Temple and Schur bounds for Ni₄Fe as a bow tie

Site 1 is Fe³⁺ (s = 5/2); sites 2, 3, 4, 5 are Ni²⁺ (s = 1). H = Σ J Sᵢ·Sⱼ over 6 bonds (model values, cm⁻¹):
J = 30 on 1–4, 1–5
J = 25 on 1–3
J = 20 on 1–2
J = 8 on 2–3, 4–5
Bound E(S), the lowest energy of total spin S, and find the ground state's spin.

Bounds are rounded outwards (lower ones down, upper ones up), and the squared elements w and the terms of Schur's sum are rounded up. Errors and differences come from the printed numbers.

With S(…) summing spins, H is H₀ = 8 S₂·S₃ + 8 S₄·S₅ + 25 S₁·S(2,3,4,5) plus V = −5 S₁·S₂ + 5 S₁·S₄ + 5 S₁·S₅. If S(2,3), S(4,5) and S(2,3,4,5) have spins a, b and c, H₀ has Kambe's levels ε = 4 a(a+1) + 4 b(b+1) − 12.5 c(c+1) + 12.5 S(S+1) − 141.375. Piece by piece,
  5 S₁·S(4,5) ≥ −5×2×(5/2 + 1) = −35
  −5 S₁·S₂ ≥ −5×(5/2)×1 = −12.5
So V ≥ −35 − 12.5 = −47.5.

By Weyl, a sector's nth level is at least its nth ε − 47.5; ρ is this bound for n = 2. Its first Kambe state has ⟨H⟩ = η ≥ E, where each bond of V adds J × projection factors × the dot product of the groups it joins. V's squared elements w to other states follow from 6j symbols, and only nonzero ones are listed. Temple gives E ≥ η − Σw/(ρ − η) if η < ρ. The Schur complement gives E ≥ L if L < ρ and Σ w/(ε − 47.5 − L) ≤ η − L.

S = 3/2, 16 multiplets: (a, b, c) = (2, 2, 4) at ε = −296.5, (1, 2, 3) at −212.5, (2, 1, 3) at −212.5, (2, 2, 3) at −196.5, …
  η = −296.5 − 5×(1/4)×(−25/2) + 5×(1/4)×(−25/2) + 5×(1/4)×(−25/2) = −312.125, and ρ = −260.
  To (1, 2, 3) at −212.5: w = 5²×135/224 < 15.07
  To (2, 2, 3) at −196.5: w = (−5 − 5 − 5)²×135/448 < 67.81
  Temple: E ≥ −312.125 − 82.88/52.125 ≥ −313.716.
  Schur: L = −313.385 works, as 15.07/53.385 + 67.81/69.385 ≤ 0.2823 + 0.9774 = 1.2597 ≤ 1.26.

S = 1/2, 9 multiplets: (a, b, c) = (1, 2, 3) at ε = −250, (2, 1, 3) at −250, (2, 2, 3) at −234, (1, 1, 2) at −191, …
  η = −250 − 5×(1/6)×(−10) + 5×(1/3)×(−10) + 5×(1/3)×(−10) = −275. The lowest ε is degenerate, so Weyl's E ≥ −297.5 stands.

S = 5/2, 19 multiplets: (a, b, c) = (2, 2, 4) at ε = −234, (1, 2, 3) at −150, (2, 1, 3) at −150, (2, 2, 3) at −134, …
  η = −234 − 5×(1/4)×(−10) + 5×(1/4)×(−10) + 5×(1/4)×(−10) = −246.5, and ρ = −197.5.
  To (1, 2, 3) at −150: w = 5²×10/7 < 35.7143
  To (2, 2, 3) at −134: w = (−5 − 5 − 5)²×5/7 < 160.715
  Temple: E ≥ −246.5 − 196.4293/49 ≥ −250.509.
  Schur: L = −249.548 works, as 35.7143/52.048 + 160.715/68.048 ≤ 0.686181 + 2.361789 = 3.04797 ≤ 3.048.

Diagonalization certifies −313.00865 ≤ E(3/2) ≤ −313.00864. Errors from that upper end, relative to η − E ≈ −312.125 + 313.00864 = 0.88364, with Schur and Ritz keeping the lowest Kambe states exactly:
  Weyl: ≥ −344 (3507%)
  Temple: ≥ −313.716 (80%)
  1 state: ≥ −313.385 (43%), ≤ −312.125 (100%)
  3 states: ≥ −313.359 (40%), ≤ −312.316 (78%)
  5 states: ≥ −313.0109 (0.26%), ≤ −312.996 (1.4%)
  9 states: ≥ −313.0106 (0.22%), ≤ −313.0016 (0.80%)
  15 states: ≥ −313.00866 (<0.01%), ≤ −313.00860 (<0.01%)
With the true second level, about −236.30, in place of ρ, Temple's formula would give −312.125 − 82.88/75.825 ≈ −313.218, an error of 24%.

For other spins Weyl gives E(7/2) ≥ −194 from (2, 2, 4), E(9/2) ≥ −81.5 from (2, 2, 4), E(11/2) ≥ 56 from (2, 2, 4), and no less for the rest. So S = 3/2 is lowest, by between −297.5 + 313.00864 = 15.50864 and −275 + 313.00865 = 38.00865 cm⁻¹.